Exactly solvable pieces for the spin-1 Heisenberg model on a bond-depleted face-centred cubic lattice, J = (1, 1/2, 1)

Spins 1 sit on an infinite face-centred cubic lattice with 1/4 of its bonds removed. Its 3D cell has four sites (A, B1 to B3), and B1(1,−1,0) is B1 shifted by (1,−1,0) cells. Each cell's 18 bonds form three symmetry classes:
class 1, J₁ = 1: A–B1, A–B1(1,−1,0), A–B2, A–B2(0,−1,−1), A–B3, A–B3(1,0,−1) (making separate nets)
class 2, J₂ = 1/2: A–B1(1,0,0), A–B1(0,−1,0), A–B2(0,−1,0), A–B2(0,0,−1), A–B3(1,0,0), A–B3(0,0,−1) (making sheets)
class 3, J₃ = 1: B1–B2, B1–B2(−1,0,−1), B1–B3, B1–B3(0,1,−1), B2–B3, B2–B3(1,1,0) (making sheets)
H = Σ J Sᵢ·Sⱼ counts each bond once, with ħ = 1. Bound the ground-state energy per site, e.

Decimal bounds are rounded outwards (lower ones down, upper ones up). Gaps and percentages come from the printed numbers.

Let cₖ be the mean of ⟨S·S⟩ over class k. The classes have 3/2, 3/2 and 3/2 bonds per site, so e = (3/2)c₁ + (3/4)c₂ + (3/2)c₃. An operator inequality on a small piece, averaged over its symmetry copies, constrains c₁, c₂ and c₃ in any state. Minimizing e under such constraints gives a lower bound. A piece's sites are numbered as listed, and a sum of spins shares its letter with its quantum number.

Single bonds allow −2 ≤ c₁, c₂, c₃ ≤ 1, so e ≥ −15/2, with the optimum c = (−2, −2, −2).

Stars.
(a) On the six-arm star {A, B1, B2, B3, B1(1,−1,0), B2(0,−1,−1), B3(1,0,−1)}, K = S₂+…+S₇ and T = S₁+K give S₁·K = (1/2)T(T+1) − (1/2)K(K+1) − 1, with minimum −7 at (K, T) = (6, 5) (next −6 at (5, 4), then −5 at (4, 3)). Its six bonds of class 1 give 6c₁ ≥ −7, which the last optimum's −12 violates.
(b) On the eight-arm star {B1, A, B2, B3, A(−1,0,0), A(0,1,0), A(−1,1,0), B2(−1,0,−1), B3(0,1,−1)}, K = S₂+…+S₉ and T = S₁+K give S₁·K = (1/2)T(T+1) − (1/2)K(K+1) − 1, with minimum −9 at (K, T) = (8, 7) (next −8 at (7, 6), then −7 at (6, 5)). Its bonds 1–2, 1–7 (class 1), 1–5, 1–6 (class 2) and 1–3, 1–4, 1–8, 1–9 (class 3) give 2c₁ + 2c₂ + 4c₃ ≥ −9, which the last optimum's −16 violates.
By (a) and (b), e = (1/8)(6c₁) + (3/8)(2c₁ + 2c₂ + 4c₃) ≥ −7/8 − 27/8 = −17/4, now at c = (−7/6, −1, −7/6).

Simplices.
(c) On the tetrahedron {A, B1, B2, B3}, T = S₁+S₂+S₃+S₄ gives S₁·S₂ + S₁·S₃ + S₁·S₄ + S₂·S₃ + S₂·S₄ + S₃·S₄ = (1/2)T(T+1) − 4, with minimum −4 at T = 0 (next −3 at 1, then −1 at 2). Its bonds 1–2, 1–3, 1–4 (class 1) and 2–3, 2–4, 3–4 (class 3) give 3c₁ + 3c₃ ≥ −4, which the last optimum's −7 violates.
The new optimum also rests on a piece of an earlier kind.
(d) The six-arm star {A, B1(1,0,0), B1(0,−1,0), B2(0,−1,0), B2(0,0,−1), B3(1,0,0), B3(0,0,−1)} has the levels of (a). Its six bonds of class 2 give 6c₂ ≥ −7, which the last optimum's −6 satisfies.
By (d) and (c), e = (1/8)(6c₂) + (1/2)(3c₁ + 3c₃) ≥ −7/8 − 2 = −23/8, now at c = (−2/3, −7/6, −2/3).

Complete multipartite pieces gain nothing, as c = (−2/3, −7/6, −2/3) still satisfies all 4 inequalities kept for these pieces, which aren't listed here.

Pieces with weighted inner bonds.
(e) On the three-triangle windmill {A, B1(1,0,0), B2(0,0,−1), B1(0,−1,0), B3(0,0,−1), B2(0,−1,0), B3(1,0,0)}, K = S₂+S₃, L = S₄+S₅, M = S₆+S₇, N = K+L+M and T = S₁+N give 2S₁·N + S₆·S₇ + S₄·S₅ + S₂·S₃ = T(T+1) − N(N+1) + (1/2)M(M+1) + (1/2)L(L+1) + (1/2)K(K+1) − 8, with minimum −11 at (K, L, M, N, T) = (1, 1, 1, 3, 2), (1, 1, 2, 4, 3), (1, 2, 2, 5, 4) and (2, 2, 2, 6, 5) (next −10), up to swapping like groups of sites. Its bonds 1–2, 1–3, 1–4, 1–5, 1–6, 1–7 (class 2) and 2–3, 4–5, 6–7 (class 3), counted with their weights, give 12c₂ + 3c₃ ≥ −11, which the last optimum's −16 violates.
(f) On the 7-site piece {A, B1, B2, B3, B1(1,−1,0), B2(0,−1,−1), B3(1,0,−1)}, K = S₂+S₃+S₄, L = S₅+S₆+S₇, M = K+L and T = S₁+M give 2S₁·M + S₅·S₆ + S₅·S₇ + S₆·S₇ + S₂·S₃ + S₂·S₄ + S₃·S₄ = T(T+1) − M(M+1) + (1/2)L(L+1) + (1/2)K(K+1) − 8, with minimum −10 at (K, L, M, T) = (1, 1, 2, 1), (1, 2, 3, 2) and (2, 2, 4, 3) (next −9), up to swapping like groups of sites. Its six class-1 and six class-3 bonds, counted with their weights, give 12c₁ + 6c₃ ≥ −10, which the last optimum's −12 violates.
(g) The 7-site piece {B1, A, B2, B3, A(−1,1,0), B2(−1,0,−1), B3(0,1,−1)} has the levels of (f). Its six class-1 and six class-3 bonds, counted with their weights, give 8c₁ + 10c₃ ≥ −10, which the last optimum's −12 violates.
By (e), (f) and (g), e = (1/16)(12c₂ + 3c₃) + (1/16)(12c₁ + 6c₃) + (3/32)(8c₁ + 10c₃) ≥ −11/16 − 5/8 − 15/16 = −9/4, now at c = (−5/9, −7/9, −5/9).

Trial states give upper bounds.
Point the spins in a plane, with A at 0°, B1 at 60°, B2 at 180°, B3 at 225°, and turn them by 315°, 300° and 0° per cell along the three axes. Then c₁ = (1/6)cos 60° + (1/6)cos 75° + (1/6)cos 120° + (1/6)cos 135° + (1/3)cos 180°, c₂ = (1/6)cos 15° + (1/3)cos 120° + (1/6)cos 135° + (1/3)cos 180° and c₃ = (1/6)cos 45° + (1/6)cos 60° + (1/6)cos 105° + (1/6)cos 120° + (1/3)cos 165°, so e ≤ −1.3256.
Put B2 and B3 down and A and B1 up in every cell. Then 4 of 6, 4 of 6 and 4 of 6 bonds are antiparallel, so c = (−1/3, −1/3, −1/3) and e ≤ −5/4 = −1.25.
On each antiparallel bond of class 1 or 3, with i up and j down, now apply exp(−2iθ SˣᵢSʸⱼ), and write s = sin θ, u = cos θ. These gates commute, and a partner of spin S shortens a site's mean spin by u^(2S). Summing 2S over a site's partners gives m = 8. With g = uᵐ⁻¹, a gated bond's ⟨S·S⟩ is multiplied by gᵢgⱼ + s(gᵢ + gⱼ), and any other's by u^(2S) for each partner that its ends don't share:
  c₁ = (1/3)u⁸ − (2/3)u¹⁴ − (4/3)su⁷
  c₂ = −(1/3)u¹⁶
  c₃ = (1/3)u⁸ − (2/3)u¹⁴ − (4/3)su⁷
At s = 0.15, c ≈ (−0.44885, −0.27785, −0.44885) and e ≤ −1.5549.

Each row keeps the pieces above it, except in the last column. Gaps run from the exact fractions above to the −1.5549 of the gated state, relative to its magnitude.
pieces added | inequalities kept for these pieces (the strongest for each left side) | e ≥ | gap | e ≥ from these and single bonds
single bonds | 6 | −7.5000 | 382% | −7.5000
stars | 20 | −4.2500 | 173% | −4.2500
simplices | 4 | −2.8750 | 85% | −3.2500
complete multipartite pieces | 4 | −2.8750 | 85% | −5.2500
pieces with weighted inner bonds | 192 | −2.2500 | 45% | −2.2500
The last column also rests on:
  2c₂ + c₃ ≥ −3, from equal weights on the triangle {B1, B2, A(0,1,0)}
  2c₁ + c₃ ≥ −3, from equal weights on the triangle {A, B1, B2}
  2c₁ + 2c₃ ≥ −6, from equal weights on the square {A, B1, B2, B3} (opposite corners first)
  2c₁ + 2c₂ + 2c₃ ≥ −8, from equal weights on the complete bipartite graph of 2 + 3 sites {B1, B2, A, B3, A(0,1,0)}
  for simplices, e = (3/8)(2c₂ + c₃) + (3/8)(2c₁ + c₃) + (1/4)(3c₁ + 3c₃) ≥ −9/8 − 9/8 − 1 = −13/4
  for complete multipartite pieces, e = (3/8)(2c₁ + 2c₃) + (3/8)(2c₁ + 2c₂ + 2c₃) ≥ −9/4 − 3 = −21/4
Of the inequalities kept in all rows together, 209 aren't printed above, as no bound in the table needs them.

So −2.2500 ≤ e ≤ −1.5549. The gated state leaves slack 6.3193 in (e), 1.9207 in (f) and 1.9207 in (g). Multiplied by 1/16, 1/16 and 3/32, that is 57%, 17% and 26% of the gap of 0.6951. With e ≤ −1.5549, single bonds and the lettered inequalities force −1.167 ≤ c₁ ≤ 0.990; −1.085 ≤ c₂ ≤ 0.150; −1.792 ≤ c₃ ≤ 0.673.